How low can the lattice energy of rigid-ion YWP₃ be, over all crystal structures?

Ions are modelled as classical hard spheres with central point charges: Y³⁺ of radius 0.9 Å, W⁶⁺ of radius 0.6 Å and P³⁻ of radius 2.1 Å. Two ions that don't overlap have the energy Z_i Z_j/r, with r in Å, so the unit is e²/(4πε₀ Å), about 14.4 eV. The radii only define a model, which needn't reproduce a real compound. Bound E₀, the infimum of the Ewald energy per formula unit over all periodic arrangements with the composition YWP₃, at any density and with any cell.

Bounds are rounded outwards (lower ones down, upper ones up), and the separate crystals' energies up. Gaps come from the printed bounds, as does the final percentage saved, which is rounded up.

Onsager spreads each charge over its ion's surface. By Newton's theorem no pair energy changes, and the total with the self-energies Z²/(2R) is a nonnegative field energy. So E₀ ≥ −(9/0.9 + 36/0.6 + 27/2.1)/2 ≈ −(10 + 60 + 12.8571)/2 ≥ −41.5. Shells of like sign may overlap, since that only lowers their repulsion. So the cations' shells can grow by δ if the anions' shrink by δ. The best δ solves 9/(0.9 + δ)² + 36/(0.6 + δ)² = 27/(2.1 − δ)², and δ = 0.9 gives E₀ ≥ −(9/1.8 + 36/1.5 + 27/1.2)/2 = −(5 + 24 + 22.5)/2 ≥ −25.75.

The contact distances are Y–Y 1.8, Y–W 1.5, Y–P 3, W–W 1.2, W–P 2.7, P–P 4.2, and the radius ratios are 0.43 and 0.29. Each structure type (or its antitype) below has its free parameters tuned within a range and is shrunk until ions touch. Only the nearest shells are listed.
type | P around Y | P around W | touching, to 0.5% | volume (Å³) | E, at most
ilmenite (c/a = 2.87) | 3 at 3.01, 3 at 3.10 | 3 at 2.70, 3 at 3.35 | Y–P, W–P, P–P | 166 | −19.62
tilted perovskite (c/a = 2.64) | 3 at 3.00, 6 at 4.20 | 6 at 2.97, 6 at 5.68 | Y–P, P–P | 181 | −19.41
cubic perovskite | 12 at 4.20, 24 at 7.27 | 6 at 2.97, 24 at 6.64 | P–P | 210 | −18.75
BaNiO₃ (c/a = 0.8) | 12 at 4.29–4.32, 15 at 7.39–7.41 | 6 at 2.97, 6 at 5.69 | P–P | 222 | −17.39
The first is R-3 (hexagonal axes) with a = 7.375 and c/a = 2.873, Y at (0, 0, 0.34), W at (0, 0, 0.14), P at (0.333, 0.008, 0.249). Separate crystals, YP (rock salt type, −5.24) + WP₂ (ideal cristobalite type, −14.84), give −20.08, which is lower.
The ilmenite type lies 6.13 above the better smearing bound. No shells overlap in it, so all of that is field energy.

More generally, replace each pair energy by a smooth h_ij(r) that is no larger beyond contact. If the matrix of Fourier transforms ĥ_ij(k) is positive semidefinite, the sum of h over all pairs and self-pairs is a sum of squares over k, so E₀ ≥ −[h_YY(0) + h_WW(0) + 3h_PP(0)]/2. A semidefinite program takes h_ij as a Gaussian-smoothed pair energy plus a polynomial in r² times a Gaussian, and interval arithmetic verifies it. Its dual is the relaxed optimum, a set of neighbour shells (uncertified, and counted only above 0.02 neighbours) that no crystal need have. Gaps are relative to the best lattice energy found.
method | P touching Y | P touching W | h_YY(0), h_WW(0), h_PP(0) | lower bound | gap | seconds (per Gaussian width)
ionic radii | – | – | 10.000, 60.000, 4.286 | −41.5 | 107% | –
shifted radii | – | – | 5.000, 24.000, 7.500 | −25.75 | 28% | –
degree 3 | 3.12 | 7.16 | 3.749, 17.082, 7.618 | −21.85 | 8.8% | 2.3
degree 7 | 3.1 | 6.32 | 3.769, 17.210, 7.159 | −21.23 | 5.7% | 2.8
degree 15 | 3.04 | 6.24 | 3.752, 17.142, 7.152 | −21.18 | 5.5% | 5.7
degree 23 | 3.04 | 6.24 | 3.752, 17.142, 7.151 | −21.18 | 5.5% | 11
So −21.18 ≤ E₀ ≤ −20.08.

nearest shells | relaxed optimum | ilmenite type
Y around Y | 6.26 at 5.35, 2.54 at 6.49 | 3 at 4.27, 1 at 6.78
W around Y | 2.2 at 5.07, 3.32 at 8.22 | 1 at 4.24, 3 at 5.11
P around Y | 3.04 at 3.00, 9.16 at 5.70 | 3 at 3.01, 3 at 3.10
W around W | 9.44 at 4.79, 3.69 at 5.81 | 3 at 4.41, 1 at 5.93
P around W | 6.24 at 2.70, 22 at 5.40 | 3 at 2.70, 3 at 3.35
P around P | 12.7 at 4.20, 11.2 at 6.37 | 5 at 4.20–4.21, 7 or more at 4.30–4.37
Without the hard cores between like charges, the bound falls to −23.02, and the optimum has P–P pairs at 3.17.

So forming YWP₃ from the separate crystals above can save at most 5.5% of their lattice energy.